⁷Li in the p3/2–p1/2 shell model with a contact force, spin 1/2

⁷Li is modelled as one proton and two neutrons outside an inert ⁴He core, in the finite basis of the orbits 0p3/2 and 0p1/2 at ε = 0 and 3 MeV. They interact only through the contact force −C b³ δ(r₁ − r₂), for oscillator orbitals of length b, with C = 80 MeV. Bound E, the lowest of the 6 levels with spin I = 1/2.

Bounds are rounded outwards (lower ones down, upper ones up). Gaps come from the printed numbers.

Diagonal elements of the interaction V, in MeV:
p3/2–p3/2, J = 0…3: −4.23, −2.54, −0.85, −2.54
p3/2–p1/2, J = 1, 2: −4.23, −2.54 (T = 0) and 0, −1.69 (T = 1)
p1/2–p1/2, J = 0, 1: −2.12, −2.12
Between J = 0 pairs in p3/2, p1/2, V ≈ [−4.23, −2.99; −2.99, −2.12].

Average over all determinants of protons (p3/2)¹, neutrons (p3/2)². Pair counts times means of the unrounded V, isospin 0 then 1, are 1.25·(−2.540) + 1.75·(−1.411) for p3/2–p3/2. With Σε = 0, this centroid, taken without regard to spin, is −5.64.

H is the sum over 3 pairs of V + (ε₁ + ε₂)/2, whose lowest eigenvalues, with their (J, T), are at least −5.613 (0, 1), −5.456 (1, 0), −2.540 (3, 0) and −1.761 (2, 1). So E ≥ 3·(−5.613) ≥ −16.84.

Minimizing ⟨H⟩ over two-body density matrices that obey necessary conditions gives a lower bound. Coupled to good angular momentum, the matrix has 15 entries, with ⟨I²⟩ = 3/4 and ⟨T²⟩ ≥ 3/4. D, Q and G require ⟨O†O⟩ ≥ 0 for O = aa, a†a† and a†a, and T1 and T2 require ⟨O†O + OO†⟩ ≥ 0 for a†a†a† and a†a†a, in blocks labelled by the rank and isospin of O. Where a row's optimum clearly violates a block not yet imposed, one is named.
conditions | blocks, largest size | E ≥ | gap | violated eigenvalue | time
D | 6, 3 | −14.42 | 63% | G(1, 0): −0.088 | 10 ms
DQ | 12, 3 | −14.42 | 63% | G(1, 0): −0.088 | 20 ms
DG | 14, 4 | −13.23 | 41% | T2(3/2, 1/2): −0.035 | 30 ms
DQG | 20, 4 | −13.23 | 41% | T2(3/2, 1/2): −0.035 | 30 ms
+T1 | 27, 5 | −13.23 | 41% | T2(3/2, 1/2): −0.035 | 30 ms
+T2 | 36, 17 | −13.15 | 40% | – | 70 ms
From above, diagonalization (21 states, 20 ms) gives −11.02. So −13.15 ≤ E ≤ −11.02 MeV, with the lower bound from the +T2 row, whose own certificate isn't printed. Gaps to that upper bound are shares of 5.38 MeV, the trial state's gain below the centroid.

In the trial state, the DQG certificate's squares make up its gap of 2.21 MeV (G 95%, D 5%). Of its 8 G blocks, these matter most. Listed, from unrounded values, are the lowest eigenvalue at the DQ optimum, the MeV lost if the block is dropped, its squares' value in the trial state, and the main transitions in its leading square.
block | eigenvalue | loss | value | transitions
(1, 0) | −0.09 | 1.2 | 1.81 | 38% p3/2→p3/2, 27% p1/2→p1/2, 26% p1/2→p3/2
(2, 0) | 0.02 | 0.020 | 0.20 | 73% p1/2→p3/2, 27% p3/2→p1/2

The orbits' occupations (uncertified), and the number of pairs in the fullest J = 0 isotriplet:
optimum | p3/2 | p1/2 | pairs
DQ | 2.46 | 0.54 | 1.50
DQG | 2.57 | 0.43 | 1.65
+T1 | 2.57 | 0.43 | 1.65
+T2 | 2.54 | 0.46 | 1.50
diagonalization | 2.21 | 0.79 | 0.59

The lowest level of each of these spins, with the same H, has these two lower bounds and upper bound:
I | DQG | +T2 | E ≤
1/2 | −13.23 | −13.15 | −11.02
3/2 | −12.80 | −12.56 | −12.02
5/2 | −10.80 | −10.34 | −5.50
7/2 | −6.79 | −6.22 | −6.20
These figures can't order I = 1/2 against I = 3/2. Above the I = 3/2 level, I = 7/2 lies at 5.80 to 6.36 and I = 5/2 lies at 1.68 to 7.06 MeV.